Free energy of the attractive lattice gas on the close-packed triangular bilayer

The infinite close-packed triangular bilayer has sites A and B in each cell (x,y). The bonds are A–A(1,0), A–A(0,1), A–A(1,−1), A–B, A–B(−1,0), A–B(0,−1), B–B(1,0), B–B(0,1), B–B(1,−1) and their translates, where a bare letter means cell 0. Each site holds n = 0 or 1 particles. The Boltzmann weight has a factor (3/2)^(nᵢnⱼ) for each bond and (1/5)^nᵢ for each site. Z sums these weights on a box of N sites with free boundaries. Bound p = lim (ln Z)/N, which is −βf per site.

Bounds are rounded outwards (lower ones down, upper ones up). Gaps and percentages come from the printed numbers, unless stated otherwise.

Give the states 0, 1 independent probabilities (1/4, 3/4) on every site. By Gibbs–Bogoliubov, p is at least any state's entropy plus its mean log weight, here 0.5623 + (81/32) ln(3/2) + (3/4) ln(1/5), so p ≥ 0.3815.

Order the sites by y, then x, then letter, and write the weight as a product of one factor W per site, which depends on that site and on a few earlier ones, its shield. Summing over the last site turns its W into a number R(shield), and so on backwards, so each site multiplies Z by between min R and max R. Moving a positive factor from some sites in one W to their translates in another leaves p unchanged, and can make R more even. Each site is numbered 0, and its shield 1, 2, … is the first k of its list, but always includes those before the semicolon, with which it interacts.
A: B(−1,0), A(−1,0), A(1,−1), B(0,−1), A(0,−1); B(1,−1), A(2,−1), B(2,−1), B(−2,0), A(3,−1), A(−2,0)
B: A, B(−1,0), B(1,−1), B(0,−1); B(2,−1), A(2,−1), A(1,−1), A(3,−1), A(−1,0), B(3,−1), B(−2,0)

With nothing moved, only the sites that interact with site 0 matter.
A: W = (3/2)^(n₀n₁ + n₀n₂ + n₀n₃ + n₀n₄ + n₀n₅) · (1/5)^n₀. The 32 sums run from R(00000) = 1 + 1/5 = 6/5 to R(11111) = 1 + 243/160 = 403/160.
B: W = (3/2)^(n₀n₁ + n₀n₂ + n₀n₃ + n₀n₄) · (1/5)^n₀, so R(0000) = 1 + 1/5 = 6/5, R(0001) = R(0010) = R(0100) = R(1000) = 1 + 3/10 = 13/10, R(0111) = R(1011) = R(1101) = R(1110) = 1 + 27/40 = 67/40, R(1111) = 1 + 81/80 = 161/80, and otherwise R = 29/20.
Hence 6/5 × 6/5 ≤ e^(2p) ≤ 403/160 × 161/80, and 0.182 ≤ p ≤ 0.812.

At k = 4, move factors from 1 of A to 0 of B; 4 of A to 0 of B; 1 of B to 0 of A; 2 of B to 0 of B; 3 of B to 0 of B and 4 of B to 0 of B.
A: W = (3/2)^(n₀n₁ + n₀n₂ + n₀n₃ + n₀n₄ + n₀n₅) · (1/5)^n₀ · (5/6)^(n₁ + n₄) · (5/4)^n₀. The 32 sums run from R(10010) = 0.694 + 0.391 = 1.085 to R(11111) = 0.6944 + 1.3184 ≈ 2.013.
B: W = (3/2)^(n₀n₁ + n₀n₂ + n₀n₃ + n₀n₄) · (1/5)^n₀ · (6/5)^(2n₀) · (4/5)^(−3n₀ + n₁ + n₂ + n₃ + n₄), so R(0000) = 1 + 9/16 = 25/16, R(0001) = R(0010) = R(0100) = R(1000) = 4/5 + 27/40 = 59/40, R(0111) = R(1011) = R(1101) = R(1110) = 64/125 + 243/250 = 371/250, R(1111) = 256/625 + 729/625 = 197/125, and otherwise R = 29/20.
Hence, rounding outwards, 1.085 × 29/20 ≤ e^(2p) ≤ 2.013 × 197/125, and 0.226 ≤ p ≤ 0.578.

Next, arbitrary moved factors are optimized for each side separately, the lower one by a local search. The upper bound is then the Markov entropy decomposition, which replaces the entropy per site by that of a site given its shield. Gaps are relative to Δ = p − 0.3446, the gain over uniformly random states, which is 0.0555 at the midpoint of the best bounds.
k | shield states | p ≥ | p ≤ | gap/Δ | time
4 | 48 | 0.390 | 0.419 | 52% | 0.2 s
5 | 64 | 0.391 | 0.418 | 49% | 0.2 s
6 | 128 | 0.394 | 0.411 | 31% | 0.3 s
7 | 256 | 0.3975 | 0.4035 | 11% | 0.3 s
8 | 512 | 0.3980 | 0.4026 | 8.3% | 0.5 s
9 | 1,024 | 0.3987 | 0.4018 | 5.6% | 1 s
10 | 2,048 | 0.3990 | 0.4014 | 4.3% | 5 s
11 | 4,096 | 0.3995 | 0.4007 | 2.2% | 45 s

Adding A(2,−1) for A and A(1,−1) for B at k = 7 divides the gap by 2.8, while adding B(2,−1) for B at k = 5 removes 6.9% of it. The Bethe approximation, 0.3954, lies 7.4% of Δ below the best lower bound. At k = 8, the upper bound is 0.812 with nothing moved, 0.4604 with one-site factors, 0.4054 with pairs, 0.4029 with triples, 0.4027 with four-site factors and 0.4026 with all. Leaving one site that doesn't interact with site 0 out of a k = 8 shield raises the unrounded upper bound by these shares of Δ: for A, B(1,−1) 16%, A(2,−1) 7.0%, B(2,−1) 1.2%; for B, B(2,−1) 9.2%, A(2,−1) 9.4%, A(1,−1) 7.6%, A(3,−1) 0.50%.

The local distribution that attains the k = 11 upper bound has, uncertified, ⟨nᵢnⱼ⟩ = 0.527 and ⟨nᵢ⟩ = 0.705, against 0.563 and 0.750 in the product state. With the weight (1/5)^(nᵢ) changed to w^(nᵢ), w = 2/11 gives p ≤ 0.3371 and w = 11/50 gives p ≤ 0.4708. As p is convex in ln w, with slope ⟨nᵢ⟩, chords to p ≥ 0.3995 prove 0.654 ≤ ⟨nᵢ⟩ ≤ 0.749, averaged over sites.